Slowest relaxation of a stirred mixture of 3 species

N particles react by
2A ⇌ 2C, k = 1 forward, 1 back
A + B ⇌ 2B, k = 2 forward, 4 back
A + C ⇌ 2C, k = 3 forward, 3 back
B + C ⇌ 2C, k = 4 forward, 2 back
at rates k·nn′/N, or k·n(n − 1)/N for like reactants. Bound the master equation's least nonzero decay rate Δ, over all compositions, as N → ∞.

All bounds are rounded outwards (lower ones down, upper ones up). The percentage width comes from the printed bounds.

Write dp/dt = −Hp/N. Detailed balance holds at A:B:C = 2:1:2, so H is similar to a sum of positive terms hᵢⱼ, one for each pair of particles. Two particles: H = [[2,0,0,−2], [0,3,0,−6], [0,0,4,−4], [−2,−3,−4,12]] on AA,AC,BC,CC; H = [[2,−8], [−2,8]] on AB,BB. So a pair term has norm at most 15.206.

Upper bounds. The fractions obey a′ = −2a² − 2ab − 3ac + 4b² + 5c², b′ = 2ab − 4b² − 4bc + 2c², c′ = 2a² + 3ac + 4bc − 7c². Near an equilibrium, linear observables are eigenfunctions up to an error of order 1/√N, so each nonzero eigenvalue x of the linearized dynamics is at least Δ. Its matrix is minus the Jacobian. For example, by composition A:B:C,
2:1:2 has [[16,−4,−14], [−2,12,−4], [−14,−8,18]]/5, x(5x² − 46x + 92) = 0, so Δ ≤ (23 − √69)/5 ≤ 2.9387.

Lower bounds. H² sums products of pair terms that coincide (≥ 0), share one particle (T) or are disjoint (R ≥ 0). If T + tR ≥ κH for n particles and some fixed t, averaging over the n-subsets of N particles gives T + tR(n − 3)/(N − 3) ≥ κH(N − 2)/(n − 2). For large N the left side is at most H², so Δ ≥ κ/(n − 2). For n = 3, κ is the least generalized eigenvalue away from the zero mode. On the class of connected states on which H acts:
AAA,AAB,AAC,ABB,ABC,ACC,BBB,BBC,BCC,CCC: H = [[6,0,0,0,0,−2,0,0,0,0], [0,6,0,−8,0,0,0,0,−2,0], [0,0,8,0,0,−6,0,0,0,−6], [0,−4,0,12,0,0,−24,0,0,0], [0,0,0,0,9,−4,0,−8,−6,0], [−6,0,−6,0,−4,18,0,0,0,−18], [0,0,0,−4,0,0,24,0,0,0], [0,0,0,0,−2,0,0,16,−4,0], [0,−2,0,0,−3,0,0,−8,20,−12], [0,0,−2,0,0,−6,0,0,−8,36]], T = [[24,0,0,0,0,−20,0,0,0,36], [0,24,0,−64,0,0,192,0,−24,24], [0,0,50,0,0,−42,0,0,32,−72], [0,−32,0,152,0,0,−624,0,8,0], [0,0,0,0,52,−44,0,−120,−52,144], [−60,0,−42,0,−44,260,0,32,120,−666], [0,16,0,−104,0,0,432,0,0,0], [0,0,0,0,−30,8,0,160,−68,48], [0,−24,16,16,−26,60,0,−136,304,−480], [36,16,−24,0,48,−222,0,64,−320,966]], κ = −3.263
That proves nothing.

Lower bounds on Δ as n grows. Knabe's version uses only the n-particle gap ε and the pair term's norm, and the other columns are κ/(n − 2):
n | largest matrix | gap ε of H ≥ | Knabe (ε − 15.206)/(n − 2) | t = 0 | t = 1 | t = 100 | seconds
3 | 10 | 1.22 | none | fails (≈ −3.3) | fails (≈ −3.3) | fails (≈ −3.3) | 0.01
4 | 15 | 3.213 | none | fails (≈ −1.7) | fails (≈ −1.1) | 0.253 | 0.02
5 | 21 | 5.75 | none | fails (≈ −1.0) | fails (≈ −0.12) | 2.848 | 0.02
7 | 36 | 12.25 | none | fails (≈ −0.22) | 1.04 | 2.909 | 0.02
10 | 66 | 22.97 | 0.9705 | 0.307 | 1.90 | 2.924 | 0.04
15 | 136 | 38.09 | 1.76 | 0.668 | 2.36 | 2.9305 | 0.09
25 | 351 | 67.59 | 2.27 | 0.934 | 2.62 | 2.9343 | 0.7

So 2.9343 ≤ Δ ≤ 2.9387, a width of 0.15% of the upper bound. A worst state (uncertified) at n = 25, t = 100 has mean composition 39:22:39%, against 40:20:40% for the best equilibrium above.